Weighted cluster bounds for the pair-hopping model on a chain with triangles, four-rings, pentagons and four sites per cell at n = 1

Spin-½ electrons move on an infinite one-dimensional lattice with sites A, B, C and D in each cell. Each cell's bonds, with the far end's cell offset in brackets, are of five types:
  α: A–D, B–A(1)
  β: B–C, C–D
  γ: B–D
  δ: C–C(1)
  ζ: D–B(1)
Coordination numbers are 2 for A, and 4 for B, C and D.

  H = Σ_bonds [−t T_ij − W P_ij] + Σ_sites U d_i,

with T_ij = Σ_σ (c†_iσ c_jσ + h.c.), n_i = n_i↑ + n_i↓, d_i = n_i↑ n_i↓ and P_ij = c†_i↑ c†_i↓ c_j↓ c_j↑ + h.c. Here t = 1, W = 1 and U = 4. There is n = 1 electron per site, and e is the ground-state energy per site. How well do clusters of 2 to 7 sites bound e from below?

Bounds are rounded outwards (lower ones down, upper ones up), and levels are rounded down unless marked “about”. Unless stated otherwise, gaps and percentages come from the printed numbers.

Single bonds. Sharing each site's terms equally among its bonds writes H − μ Σ n_i, with μ = 2, as a sum of two-site operators h.
  α, 2 per cell (1 = A, 2 = D): h = −T_12 − P_12 + 2 d_1 + d_2 − n_1 − 0.5 n_2. With N = 0 to 4 electrons the lowest levels are 0, −0.75 − 0.25√17 ≥ −1.7808, −1.25 − 0.25√65 ≥ −3.2656, −0.75 − 0.25√17 ≥ −1.7808 and 0.
  β, 2 per cell (1 = B, 2 = C): h = −T_12 − P_12 + (d_1 + d_2) − 0.5(n_1 + n_2). The levels are 0, −1.5, −3, −1.5 and 0.
  γ, 1 per cell (1 = B, 2 = D): the same h as β.
  δ, 1 per cell (1 = C, 2 = C): the same h as β.
  ζ, 1 per cell (1 = D, 2 = B): the same h as β.
A cell has ⟨Σ n_i⟩ = 4, so e ≥ [2 × (−3.2656) + 2 × (−3) − 3 − 3 − 3 + 2 × 4]/4 = −3.3828.

Upper bounds come from trial states. Uncorrelated sites, filled at random so as to minimize just the on-site terms, have energy 0. A Hartree–Fock state in a tripled cell (local spins up to 0.26, hardly any net spin) gives e ≤ −0.8330. Matrix-product states of bond dimension 16, 40 and 100 give e ≤ −0.8323, −0.9038 and −0.9389. A gap is the distance from a lower bound to −0.9389, relative to the energy 0.9389 gained over the uncorrelated sites.

Anderson's clusters. Averaging a ground state over the lattice's symmetries keeps its energy and gives equivalent terms equal means. The equivalent sites are B ~ D. So if a cluster operator h has the same total coefficient, for each type of term, as one cell of H − μ Σ n_i, then 4e − 4μ = ⟨h⟩, which is at least the lowest level λ of h over all sectors of particle number and Sᶻ. Each bound has its own best μ, and a cluster's means refer to a mixture of the lowest states of h with the right density. Several clusters (I, II, …) may share h, and then their λ add. In equal sharing, each of them counts once for every symmetric copy that it has per cell. The table gives the lower bound on e when each total is shared equally, and when the shares are optimized. Sites are named by position, so B1 is site B of cell 1.
row | sites | shape | bonds | largest sector | equal weights | optimized | gap | seconds
(a) | B0 C0 D0; A0 D0 B1; C0 D0 C1 | triangle; path; path | 2β 1γ; 1α 1ζ; 1β 1δ | 9 | −2.1108 | −1.8536 | 97% | 0.3
(b) | A0 B0 C0 D0; C0 D0 B1 C1 | triangle, one dangling site; 4-ring | 1α 2β 1γ; 2β 1δ 1ζ | 36 | −2.0824 | −1.6747 | 78% | 0.3
(c) | B0 C0 D0 B1 C1; A0 B0 C0 D0 A1 | triangle, 4-ring; triangle, two dangling sites | 3β 1γ 1δ 1ζ; 2α 2β 1γ | 100 | −1.8274 | −1.6432 | 75% | 0.6
(d) | A0 B0 C0 D0 B1; C0 B1 C1 D1 C2 | triangle, two dangling sites; triangle, two dangling sites | 1α 2β 1γ 1ζ; 2β 1γ 2δ | 100 | −1.6841 | −1.2366 | 32% | 0.8
(e) | B0 C0 D0 A1 B1 C1 | triangle, 4-ring, one dangling site | 1α 3β 1γ 1δ 1ζ | 400 | −1.6681 | −1.6362 | 74% | 0.6
(f) | A0 B0 C0 D0 B1 C1 | triangle, 4-ring, one dangling site | 1α 3β 1γ 1δ 1ζ | 400 | −1.5341 | −1.3221 | 41% | 0.8
(g) | B0 C0 D0 A1 B1 C1 D1 | two triangles, 4-ring, two 5-rings | 2α 4β 2γ 1δ 1ζ | 1225 | −1.3414 | −1.2970 | 38% | 1
(h) | C0 D0 B1 C1 D1 A2 C2 | triangle, 4-ring, two dangling sites | 1α 3β 1γ 2δ 1ζ | 1225 | −1.5147 | −1.2046 | 28% | 4
Optimized, (d) with 5 sites beats every equal-weight row. At equal size, optimized (h) beats (g) despite having fewer bonds.

Number the sites as listed, from 1. Row (b) has bonds α 14, β 23 34, γ 24 in I and β 12 34, δ 14, ζ 23 in II. Its optimized weights, at μ = 1.99, round to
  h on I = −2 T_14 − 0.07 T_34 − T_24 − 2 P_14 + 0.01 P_23 − 0.66 P_34 − P_24 + 4 d_1 − 0.1 d_2 + 4.96 d_4 + 0.02 d_3 − 1.99 n_1 + 0.05 n_2 − 2.47 n_4 − 0.01 n_3.
  h on II = −1.93(T_12 + T_34)/2 − T_14 − T_23 − 1.35(P_12 + P_34)/2 − P_14 − P_23 + 3.14(d_2 + d_3)/2 + 3.98(d_1 + d_4)/2 − 1.56(n_2 + n_3)/2 − 1.98(n_1 + n_4)/2.
With 0, 1, 2, … electrons the lowest levels are about 0.00, −4.37, −7.767, −7.777, −7.779, −7.777, −7.765, −4.35, 0.04 on I; 0.00, −2.86, −5.68, −6.29, −6.882, −6.28, −5.66, −2.83, 0.04 on II. The proved minima give e ≥ [−7.7795 − 6.8820 + 1.99 × 4]/4 ≥ −1.6754. A separate certificate, not shown, has less rounded coefficients, and its own minima over all particle numbers give −1.6747.

Row (e) has bonds α 14, β 12 23 56, γ 13, δ 26, ζ 35. Its optimized weights, at μ = 2.45, round to
  h = −2 T_14 − 0.18 T_12 − 0.93 T_23 − 0.89 T_56 − T_13 − T_26 − T_35 − 2 P_14 − 0.86 P_12 − 0.55 P_23 − 0.59 P_56 − P_13 − P_26 − P_35 + 4 d_4 + 4.35 d_1 + 3.71 d_3 − 0.06 d_5 + 0.59 d_2 + 3.41 d_6 − 2.45 n_4 − 2.62 n_1 − 2.08 n_3 − 0.2 n_5 − 0.52 n_2 − 1.93 n_6.
The levels are about 0.00, −4.81, −9.03, −12.00, −14.77, −15.88, −16.344, −16.344, −15.73, −13.42, −10.94, −7.53, −3.60. The proved minimum gives e ≥ [−16.3445 + 2.45 × 4]/4 ≥ −1.6362.

Row (f) has bonds α 14, β 23 34 56, γ 24, δ 36, ζ 45. Its optimized weights, at μ = 2.17, round to
  h = −2 T_14 − 0.17 T_23 − 1.45 T_34 − 0.38 T_56 − T_24 − T_36 − T_45 − 2 P_14 − 0.46 P_23 − 1.45 P_34 − 0.09 P_56 − P_24 − P_36 − P_45 + 4 d_1 + 0.22 d_2 + 7.77 d_4 + 0.01 d_5 + 2.69 d_3 + 1.31 d_6 − 2.17 n_1 − 0.05 n_2 − 4.32 n_4 + 0.03 n_5 − 1.47 n_3 − 0.7 n_6.
The levels are about 0.00, −6.15, −10.57, −12.43, −13.87, −13.967, −13.969, −13.968, −13.76, −12.42, −10.76, −6.80, −1.36. The proved minimum gives e ≥ [−13.9687 + 2.17 × 4]/4 ≥ −1.3222. A separate certificate with less rounded coefficients gives −1.3221.

Row (g) has bonds α 14 47, β 12 23 56 67, γ 13 57, δ 26, ζ 35. In its certificate, at μ = 1.76, h is the sum over rows of the coefficient times the average of the operators.
operators | equal share | mean at equal shares (uncertified) | optimized coefficient, rounded
T_ij on β bonds, total −2:
  T_12, T_67 | 1/2 | 0.37 | −0.38
  T_23, T_56 | 1/2 | 0.06 | −1.62
d_i on B and D, total 8:
  d_1, d_7 | 1/2 | 0.11 | 2.82
  d_3, d_5 | 1/2 | 0.20 | 5.18
P_ij on β bonds, total −2:
  P_12, P_67 | 1/2 | 0.02 | −1.12
  P_23, P_56 | 1/2 | 0.02 | −0.88
n_i on B and D, total −3.52:
  n_1, n_7 | 1/2 | 0.96 | −1.5
  n_3, n_5 | 1/2 | 1.02 | −2.02
The terms that leave no choice add −2(T_14 + T_47)/2 − (T_13 + T_57)/2 − T_26 − T_35 + 4 d_4 + 4(d_2 + d_6)/2 − 2(P_14 + P_47)/2 − (P_13 + P_57)/2 − P_26 − P_35 − 1.76 n_4 − 1.76(n_2 + n_6)/2.
The levels are about 0.00, −3.07, −6.07, −8.37, −10.22, −11.09, −11.81, −12.229, −12.227, −10.93, −9.57, −7.41, −4.40, −1.31, 1.92. The proved minimum gives e ≥ [−12.2289 + 1.76 × 4]/4 ≥ −1.2973. A separate certificate with less rounded coefficients gives −1.2970. Equal weights let ⟨T_12⟩ exceed ⟨T_23⟩ by 0.31, and the optimum brings both to about 0.24.

Reweighting (g) gains 0.0444, or 11% of its gap at equal weights. By the unrounded bounds of separate runs, reweighting only T_ij gives 76% of that gain, only d_i gives 35%, only n_i gives 13% and only P_ij gives under 1%. Reweighting all but T_ij gives 37%, all but d_i gives 84%, all but n_i gives 99% and all but P_ij gives over 99%.

The gap 0.3581 of (g) splits among the terms of H by the difference of their uncertified means:
term | coefficient per site | mean in the bound | in the best trial state | part of the gap
T_ij on α bonds | −0.5 | 1.31706 | 1.13250 | 0.0923
T_ij on β bonds | −0.5 | 0.23748 | 0.83379 | −0.2982
T_ij on γ bonds | −0.25 | 0.48228 | 0.82681 | −0.0861
T_ij on δ bonds | −0.25 | 1.75928 | 0.75106 | 0.2521
T_ij on ζ bonds | −0.25 | 1.54241 | 0.47181 | 0.2677
d_i on A | 1 | 0.17253 | 0.17850 | 0.0060
d_i on B and D | 2 | 0.15658 | 0.17308 | 0.0330
d_i on C | 1 | 0.18454 | 0.17447 | −0.0101
P_ij on α bonds | −0.5 | 0.18075 | 0.11813 | 0.0313
P_ij on β bonds | −0.5 | 0.01832 | 0.07992 | −0.0308
P_ij on γ bonds | −0.25 | 0.03874 | 0.08049 | −0.0104
P_ij on δ bonds | −0.25 | 0.31328 | 0.06297 | 0.0626
P_ij on ζ bonds | −0.25 | 0.22556 | 0.03062 | 0.0487

Result: −1.2046 ≤ e ≤ −0.9389, a gap of 28%. The lower bound comes from row (h), by a separate certificate that is not shown. The best mean-field energy found, −0.8330, is too high by 0.1059 to 0.3716.